A Delsarte–Yudin test of the axes through a cyclic code of length 11 and dimension 5 over GF(3) as a ground state of exp(−r²) on ℝP²¹

N = 243 undirected axes in ℝ²² act as classical particles. Two at an angle θ have the distance r = sin θ. The energy E sums exp(−r²) over all 29403 pairs, and E₀ is its minimum. The candidate is the axes through the sequences of length 11 over GF(3) that obey the linear recurrence with characteristic polynomial z⁵ + z⁴ + 2z³ + z² + 2, with each symbol replaced by a vertex of an equilateral triangle centred at 0 and the whole vector normalized.

Bounds are rounded outwards (lower ones down, upper ones up). Unlike other decimals, differences from a bound (also as percentages) use its printed value.

Words that differ in w places have the inner product 1 − (3/22)w. The code is linear, and listing it gives each word's partners as 132 at w = 6, 110 at w = 9. For axes these inner products are squared.

With t = cos²θ, a pair has f(t) = exp(t − 1). The zonal polynomials of ℝP²¹ are P₁ = (22t − 1)/21, P₂ = (208t² − 48t + 1)/161, P₃ = (1456t³ − 728t² + 78t − 1)/805, … Decimals are calculated from unrounded values, and then rounded.
t | partners n | f | P₁ | P₂ | P₃
4/121 | 132 | 0.38024399 | −1/77 | −5263/2357201 | 0.0010379
25/484 | 110 | 0.38738079 | 1/154 | −0.0057416 | 0.0015991
So E/N = ½ Σ n f = 46.402047. The candidate's structure factors S_k = 1 + Σ n P_k are S₁ = 0, S₂ = 15795/214291, S₃ = 1.3129, so it's a 1-design. Any configuration's S_k are sums of squares, and for h = Σ c_k P_k,
2E/N = 243c₀ − h(1) + Σ n (f − h) + Σ_(k≥1) c_k S_k.
A bound needs h ≤ f and c₁, c₂, … ≥ 0.

Interpolating f at its own 4/121, 4/121, 25/484, 25/484 gives Newton coefficients 0.38024399, 0.38024399, 0.19130594, 0.06396652, and h = 0.38571545 + 0.39541766 P₁ + 0.1670034 P₂ + 0.035366105 P₃. It proves E₀/N ≥ 46.37267, and misses the candidate by (c₂S₂ + c₃S₃)/2 ≈ 0.0294.

With S₁ = 0 the 242 partners have the mean t = 221/5324, so Jensen's inequality suggests a tangent nearby. At t = 1/24, f = 0.38353157 and f′ = 0.38353157, so the tangent is h = 0.38498434 + 0.36609832 P₁. The slack f − h = (t − 1/24)² f⁽²⁾(ξ)/2 is nonnegative, like every derivative of f. Hence E₀/N ≥ (243c₀ − h(1))/2 ≈ (243 × 0.38498434 − 0.75108266)/2, and
46.40005 ≤ E₀/N ≤ 46.40205.

These bounds differ by 0.00200, which is 0.74% of the 0.270 saved over random positions. Of the slack, 47.0% comes from t = 4/121 and 53.0% from t = 25/484.